A correlation in the Blume–Capel model on the square-centred square–octagon lattice

The infinite square-centred square–octagon lattice has sites A to E in each cell (x,y). The bonds are A–B, A–C, A–D, A–E(0,−1), B–C, B–D(−1,0), B–E, C–D, C–E, D–E and their translates, where a bare letter means cell 0. Each site has a spin σ = +1, 0 or −1. The Boltzmann weight has a factor (2/3)^(σᵢσⱼ) for each bond and (1/6)^(σᵢ²) for each site. Bound ⟨σᵢσⱼ⟩ on sites B and E, averaged over the lattice's symmetries, in any periodic Gibbs state.

Bounds are rounded outwards (lower ones down, upper ones up), and the gaps between them come from the printed numbers.

Averaging over lattice symmetries and reversing all spins keeps a state Gibbs. In a Gibbs state any finite set of free sites has Boltzmann probabilities given its boundary (the Dobrushin–Lanford–Ruelle equations), but the boundary's distribution is unknown. So any quantity's average lies between its least and greatest conditional mean, and terms that average to zero by symmetry may be added to it first. The tables give these conditional means, with one boundary state for each distinct row of means, and in each ⟨X⟩ is the wanted average.

Let site 0 = A be free, with the boundary 1 = B, 2 = C, 3 = D, 4 = E(0,−1). Take X = (σ₀σ₁ + σ₀σ₃)/2, Y = σ₀², V = (σ₁² + σ₃² + σ₄²)/3 and W = (σ₁² + σ₃²)/2. By symmetry ⟨Y⟩ = ⟨V⟩ and ⟨Y⟩ = ⟨W⟩.
boundary | odds +:0:− | X | Y | V | W | X − (4/55)(Y − V) − (15/32)(Y − W) | X + (1/6)(Y − V) − (1/9)(Y − W)
++++ | 256:7776:6561 | −0.4321 | 0.4671 | 1 | 1 | −0.1435 | −0.462
+++0 | 64:1296:729 | −0.318 | 0.380 | 2/3 | 1 | −0.007 | −0.297
+++− | 16:216:81 | −65/313 | 97/313 | 1 | 1 | 0.166 | −0.246
++0+ | 64:1296:729 | −0.1592 | 0.3796 | 2/3 | 1/2 | −0.082 | −0.194
++00 | 16:216:81 | −65/626 | 97/313 | 1/3 | 1/2 | −0.013 | −0.087
++0− | 4:36:9 | −5/98 | 13/49 | 2/3 | 1/2 | 0.088 | −0.092
++−+ | 16:216:81 | 0 | 97/313 | 1 | 1 | 0.374 | −0.038
++−0 | 4:36:9 | 0 | 13/49 | 2/3 | 1 | 0.374 | 13/882
++−− | 1:6:1 | 0 | 1/4 | 1 | 1 | 0.406 | −0.042
+0++ | 64:1296:729 | −0.3183 | 0.3796 | 1 | 1 | 0.018 | −0.353
+0+0 | 16:216:81 | −65/313 | 97/313 | 2/3 | 1 | 0.142 | −0.190
+0+− | 4:36:9 | −5/49 | 13/49 | 1 | 1 | 0.296 | −0.143
+00+ | 16:216:81 | −65/626 | 97/313 | 2/3 | 1/2 | 0.011 | −0.142
+000 | 4:36:9 | −5/98 | 13/49 | 1/3 | 1/2 | 0.064 | −0.036
+00− | 1:6:1 | 0 | 1/4 | 2/3 | 1/2 | 0.147 | −0.042
+0−+ | 4:36:9 | 0 | 13/49 | 1 | 1 | 0.398 | −0.041
+0−0 | 1:6:1 | 0 | 1/4 | 2/3 | 1 | 0.382 | 0.014
+−+0 | 4:36:9 | −5/49 | 13/49 | 2/3 | 1 | 0.272 | −0.087
+−00 | 1:6:1 | 0 | 1/4 | 1/3 | 1/2 | 0.123 | 0.014
+−0− | 9:36:4 | 5/98 | 13/49 | 2/3 | 1/2 | 0.190 | 0.010
0+0+ | 16:216:81 | 0 | 97/313 | 1/3 | 0 | −0.1436 | −0.038
0+00 | 4:36:9 | 0 | 13/49 | 0 | 0 | −0.1437 | 13/882
0+0− | 1:6:1 | 0 | 1/4 | 1/3 | 0 | −0.111 | −0.042
000+ | 4:36:9 | 0 | 13/49 | 1/3 | 0 | −0.119 | −0.041
0000 | 1:6:1 | 0 | 1/4 | 0 | 0 | −0.135 | 0.014
X − (4/55)(Y − V) − (15/32)(Y − W) is least at 0+00, so ⟨X⟩ ≥ −0.1437. X + (1/6)(Y − V) − (1/9)(Y − W) is greatest at ++−0 and 0+00, so ⟨X⟩ ≤ 13/882.

Let sites 0 = A and 1 = B be free, with the boundary 2 = C, 3 = D, 4 = E(0,−1), 5 = D(−1,0), 6 = E. Take X = σ₀σ₁, Y = (σ₀² + σ₁²)/2 and V = (σ₃² + σ₄² + σ₅² + σ₆²)/4. By symmetry ⟨Y⟩ = ⟨V⟩.
boundary | X | Y | V | X − (3/47)(Y − V) | X + (1/13)(Y − V)
+++++ | 0.051 | 0.360 | 1 | 0.092 | 0.002
++++0 | 0.023 | 0.333 | 3/4 | 0.050 | −0.009
++++− | −0.0068 | 0.3190 | 1 | 0.037 | −0.059
+++00 | −0.007 | 0.319 | 1/2 | 0.005 | −0.021
+++0− | −0.039 | 0.320 | 3/4 | −0.012 | −0.072
+++−− | −0.075 | 0.337 | 1 | −0.033 | −0.126
++0+0 | 0.0068 | 0.3030 | 1/2 | 0.019 | −0.008
++0+− | −0.0113 | 0.2862 | 3/4 | 0.018 | −0.047
++000 | −0.0113 | 0.2862 | 1/4 | −0.014 | −0.009
++00− | −0.032 | 0.285 | 1/2 | −0.018 | −0.049
++0−− | −0.05633 | 0.29860 | 3/4 | −0.028 | −0.091
++−+− | −0.018 | 0.266 | 1 | 0.029 | −0.074
++−00 | −0.018 | 0.266 | 1/2 | −0.003 | −0.036
++−0− | −13/473 | 0.262 | 3/4 | 0.004 | −0.065
++−−− | −0.040 | 3/11 | 1 | 0.006 | −0.096
+0000 | −65/3607 | 961/3607 | 0 | −0.035 | 116/46891
+000− | −13/473 | 0.262 | 1/4 | −0.028 | −0.027
+00−− | −0.0402 | 3/11 | 1/2 | −0.026 | −0.058
+0−0− | −5/193 | 49/193 | 1/2 | −0.010 | −0.045
0++++ | 0.007 | 0.303 | 1 | 0.051 | −0.047
0+++− | −0.032 | 0.285 | 1 | 0.014 | −0.087
0++−− | −0.0845 | 0.3274 | 1 | −0.042 | −0.136
0+−+− | −5/193 | 49/193 | 1 | 0.022 | −0.083
00000 | −5/193 | 49/193 | 0 | −382/9071 | −0.006
X − (3/47)(Y − V) is least at 00000, so ⟨X⟩ ≥ −382/9071. X + (1/13)(Y − V) is greatest at +0000, so ⟨X⟩ ≤ 116/46891.

Using every such identity gives a linear program for the boundary states' probabilities. Each row below adds one set of free sites, which replaces any that it contains. Gaps are relative to |⟨σᵢσⱼ⟩|, which is 0.0261 at the last row's midpoint.
region added | unknowns | ⟨σᵢσⱼ⟩ ≥ | ⟨σᵢσⱼ⟩ ≤ | gap | time
each single site | 41 | −0.051 | 0.001 | 199% | 0.02 s
A, C | 28 | −0.044 | −0.010 | 130% | <0.01 s
A, B | 98 | −0.033 | −0.020 | 50% | 0.03 s
E(0,−1), A | 214 | −0.033 | −0.020 | 50% | 0.06 s
A, B, C | 141 | −0.033 | −0.020 | 50% | 0.02 s
A, C, E | 161 | −0.0300 | −0.0233 | 26% | 0.05 s
A, B, C, D | 144 | −0.0299 | −0.0233 | 25% | 0.04 s
A, B, C, D, E | 129 | −0.0299 | −0.0233 | 25% | 0.03 s
A, B, C, D, E, A(0,1) | 205 | −0.02648 | −0.02579 | 2.6% | 2 s

In row 8, the range is [−0.0437, −0.0180] from one region and its own symmetries alone, [−0.0302, −0.0233] with identities between single sites and [−0.0300, −0.0233] with those between pairs. The largest shifts, in total variation, that each neighbour alone can cause in a site's distribution sum to as much as 4×0.1908 ≈ 0.763, so Dobrushin's criterion proves the Gibbs state unique. With the weight (2/3)^(σᵢσⱼ) changed to w^(σᵢσⱼ), row 8 gives [−0.2530, −0.0825] at w = 1/3, [−0.0717, −0.0423] at w = 1/2, [−0.0147, −0.0129] at w = 4/5 and [−0.0085, −0.0079] at w = 7/8.